The low levels of He₃H⁶⁺ as a piece of the triangular lattice

Nuclei 1–4, of charges 2, 2, 1, 2, are fixed in the xy plane at (0,0), (0,2), (1,1) and (3,1), with x in units of 0.5 and y in units of 0.5√3. An electron in ℝ³, at distances r₁, …, r₄ from them, has H = −½Δ − 2/r₁ − 2/r₂ − 1/r₃ − 2/r₄ in atomic units. Which levels lie below −2, and in what order?

Bounds are rounded outwards (lower ones down, upper ones up). Gaps come from the printed bounds.

The point group D₃h makes the sites within {1,2,4} equivalent. Its 6 symmetry sectors are named here by a function that belongs to each, about the centroid, (s) being the invariant one and φ the azimuth; (x,y) and (xz) are 2-fold. The second level of (s) is called 2(s). One s orbital on each of the 4 sites spans 2×(s) and (x,y), and the 12 p orbitals span (s), 3×(x,y), 2×(z), (xz) and (sin 3φ).

The table gives the distances Rᵢⱼ and, from their unrounded values, the potential of the other charges Zⱼ and ⟨H⟩ (rounded up) in each nucleus's own 1s orbital.
site | to 1 | to 2 | to 3 | to 4 | Σ Zⱼ/Rᵢⱼ | 1s energy
1 | 0 | 1.73 | 1 | 1.73 | 3.31 | −5.24
3 | 1 | 1 | 0 | 1 | 6.00 | −4.87

By Birman–Schwinger, the levels below −(2)²/2 are as many as the eigenvalues above 2 of Σ ZᵢPᵢₙ/n, where Zᵢ is site i's charge and Pᵢₙ projects on its shell n of Sturmians (hydrogen orbitals with exponent 2) in the inner product of −½Δ + 2. Past shell N, replacing 1/n by 0 can only lower that count, and by 1/(N+1) only raise it. The larger count is finite once 7/(N+1) < 2, from N = 3 on. Interval arithmetic gives these numbers of levels in each sector, and of states in all:
N | (s) | (x,y) | (z) | (xz) | others | states | time
2 | ≥1 | ≥1 | ≥0 | ≥0 | ≥0 | ≥3 | 20 ms
3 | 2–5 | 1–4 | 1–2 | 0–1 | 0–1 | 5–18 | 50 ms
4 | 3–4 | 2–3 | 1 | 1 | 0 | 10–13 | 60 ms
6 | 3 | 3 | 1 | 1 | 0 | 12 | 80 ms
So exactly 12 states, not counting spin, lie below −2.

Moving the exponent from 2 until a count changes encloses each level E.
level | N=4 (0.1 s) | N=8 (0.3 s) | N=16 (4.7 s) | functions | last gap/(−E)
1(s) | [−6.30, −6.03] | [−6.205, −6.164] | [−6.1918, −6.1851] | 618 | 0.1%
2(s) | [−3.42, −2.76] | [−3.171, −3.119] | [−3.1536, −3.1459] | 618 | 0.2%
3(s) | [−2.73, −2.13] | [−2.502, −2.426] | [−2.475, −2.463] | 618 | 0.5%
1(x,y) | [−5.18, −4.43] | [−4.945, −4.847] | [−4.912, −4.896] | 1086 | 0.3%
2(x,y) | [−2.93, −2.32] | [−2.800, −2.763] | [−2.7878, −2.7826] | 1086 | 0.2%
3(x,y) | [−2.32, −1.74] | [−2.184, −2.151] | [−2.1725, −2.1679] | 1086 | 0.2%
1(z) | [−3.46, −3.33] | [−3.4352, −3.4304] | [−3.43410, −3.43378] | 519 | 0.009%
1(xz) | [−2.41, −2.08] | [−2.3546, −2.3451] | [−2.35246, −2.35187] | 905 | 0.03%
Of 22 pairs of levels in different sectors, these columns order 15, 22 and 22. N = 16 proves 1(s) < 1(x,y) < 1(z) < 2(s) < 2(x,y) < 3(s) < 1(xz) < 3(x,y).

The first excitation, to 1(x,y), costs between 1.27 and 1.30.

With all lengths times 2, N = 16 gives 1(s) in [−3.839, −3.807], 1(x,y) in [−3.681, −3.630], 1(z) in [−2.30860, −2.30799], 2(s) in [−2.976, −2.943], 2(x,y) in [−2.2132, −2.2044], 3(s) in [−1.878, −1.863], 1(xz) in [−1.8647, −1.8628] and 3(x,y) in [−1.7106, −1.7075]. So on the way 1(z) crosses 2(s).